Two qubits with XX coupling, and two modes with bond and longitudinal coupling

With Pauli matrices X, Y, Z and untruncated oscillators a and b, in units of a's quantum,
H = 1.5(Z₁ + Z₂) − 0.25X₁X₂ + a†a + 2b†b + 0.5X₁X₂(a + a†) + 0.5(Z₁ + Z₂)(b + b†).
Bound the ground energy E from below, by sums of squares and by constraints on the ground state's moments.

Bounds are rounded outwards (lower ones down, upper ones up). Gaps and percentages come from the printed numbers, unless stated otherwise.

H is real and commutes with Z₁Z₂ and the relabelling (2 → 1, 1 → 2). A Ritz state with up to 8 quanta gives E ≤ −3.53911342, which is S ≈ 0.529 below the uncoupled level at −3.010. Dropping the squares A†A with A = 0.5X₁X₂ + a and 2A†A with A = 0.25(Z₁ + Z₂) + b leaves −0.5 + 1.5(Z₁ + Z₂) − 0.25(X₁X₂ + Z₁Z₂), so E ≥ −3.7604, a gap of 0.42 S.

Any other squares A†A may be dropped too, if what remains acts on the qubits alone. Letting A combine a, a†, b, b† and qubit operators of the same symmetry gives −3.5466, closing 97% of that gap. Further terms in A, the best pair first, with the runners-up in brackets:
X₁X₂a and X₁X₂a†: −3.5433, 98% closed (in their place, the pair with Y₁Y₂a would reach about −3.5433 and that with X₁X₂b −3.5433).

Pruned and rounded, such a certificate is H = R + Σ Qᵢⱼvᵢ†vⱼ, with Q positive semidefinite and given by its lower triangle:
v = (Z₁ + Z₂, X₁X₂, i(X₁Y₂ + Y₁X₂), Y₁Y₂, a, a†, b),
Q = [0.129; 0.031, 0.838; −0.031, −0.432, 0.373; −0.03, −0.055, 0.318, 0.572; −0.01, 0.385, −0.106, 0.097, 0.968; 0.01, 0.115, −0.106, −0.097, 0, 0.032; 0.5, 0, 0, 0, 0, 0, 2].
Expanding reproduces H's terms with oscillators, here up to adjoints and relabelling:
Z₁b: 0.5
X₁X₂a: 0.385 + 0.115 = 0.5
a†a: 0.968 + 0.032 = 1
b†b: 2
Z₁a: −0.01 + 0.01 = 0
iX₁Y₂a: 0.106 − 0.106 = 0
Y₁Y₂a: 0.097 − 0.097 = 0
What remains is R = −2.446 − 0.126X₁X₂ − 0.124Y₁Y₂ − 1.114Z₁Z₂, whose lowest eigenvalue gives E ≥ −3.562. This short version closes 90% of the first gap.

Allowing every A that is linear in the oscillators is the same as minimizing ⟨H⟩ over moments of degree 2 with all ⟨A†A⟩ ≥ 0, and gives −3.539130. An eigenstate also has ⟨[H, O]⟩ = 0, which that optimum violates. Of the most violated cases, these four gain most, with shares from unrounded bounds:
[H, Y₁Y₂b] = −0.5i(X₁Y₂ + Y₁X₂) − 3i(X₁Y₂b + Y₁X₂b) − 2Y₁Y₂b − i(X₁Y₂b² + X₁Y₂b†b + Y₁X₂b² + Y₁X₂b†b) has the mean −9.7e-4. Imposed alone, it closes under 1% of what is left.
[H, X₁X₂b] = 0.5i(X₁Y₂ + Y₁X₂) − 2X₁X₂b + 3i(X₁Y₂b + Y₁X₂b) + i(X₁Y₂b² + X₁Y₂b†b + Y₁X₂b² + Y₁X₂b†b) has the mean 9.7e-4. Imposed alone, it closes under 1% of what is left.
[H, Z₁b] = −0.5 − 0.5Z₁Z₂ − 2Z₁b + 0.5iY₁X₂b − i(Y₁X₂ab + Y₁X₂a†b) has the mean 3.6e-4. Imposed alone, it closes under 1% of what is left.
[H, iX₁Y₂b] = 0.5(X₁X₂ − Y₁Y₂) + 0.5Z₂b + 3(X₁X₂b − Y₁Y₂b) − 2iX₁Y₂b − Z₂ab − Z₂a†b + X₁X₂b² + X₁X₂b†b − Y₁Y₂b² − Y₁Y₂b†b has the mean −9.5e-4. Imposed alone, it closes under 1% of what is left.
A ground state has ⟨O†[H, O]⟩ ≥ 0 as well, since O cannot lower its energy. The cases that limit the fourth moments are
O = a²: ⟨X₁X₂a†²a + 2a†²a²⟩ ≤ 0.
O = ab: ⟨0.5(Z₁a†b†a + Z₂a†b†a) + 0.5X₁X₂a†b†b + 3a†b†ab⟩ ≤ 0.
O = b²: ⟨Z₁b†²b + Z₂b†²b + 4b†²b²⟩ ≤ 0.

In the table O runs over the products whose commutator fits the degree, and ⟨Oᵢ†[H, Oⱼ]⟩ is a positive matrix.
constraints | moments | lower bound | gap/S | time
degree 2: squares | 50 | −3.539130 | 3.1e-5 | 20 ms
and [H, O] | 50 | −3.539126 | 2.4e-5 | 20 ms
and O†[H, O] | 50 | −3.539126 | 2.4e-5 | 40 ms
degree 4: squares alone | 221 | −3.539130 | 3.1e-5 | 0.1 s
and O†[H, O] for O = a², ab, b² | 221 | −3.53911401 | 1.1e-6 | 0.1 s
and [H, O] | 221 | −3.53911387 | 8.5e-7 | 0.2 s
and O†[H, O] | 221 | −3.53911350* | 1.5e-7 | 0.4 s
*Proved, but the solver was too inaccurate to tell whether these constraints give more.
Squares of degree 4 alone gain nothing, as their quartic terms cannot cancel. The solver's residuals are bounded with the ground state's ‖aᵏψ‖ ≤ 0.5ᵏ and ‖bᵏψ‖ ≤ 0.5ᵏ, which follow from taking those powers for O. Maximizing ⟨H⟩ under the last row's constraints gives E ≤ −3.5391133 with no trial state.

With ⟨H⟩ held below the Ritz bound, the sixth row encloses these moments of the equal mixture of ground states:
moment | first row's optimum (uncertified) | proved
⟨Z₁⟩ | −0.990 | [−0.9898, −0.9897]
⟨X₁X₂⟩ | 0.074 | [0.0741, 0.0742]
⟨Z₁b⟩ | −0.492 | [−0.4920, −0.4919]
⟨X₁X₂a⟩ | −0.064 | [−0.0637, −0.0636]
⟨a²⟩ | 0.032 | [0.0318, 0.0319]
⟨a†a⟩ | 0.006 | [0.0059, 0.0060]
⟨b†b⟩ | 0.245 | [0.2451, 0.2452]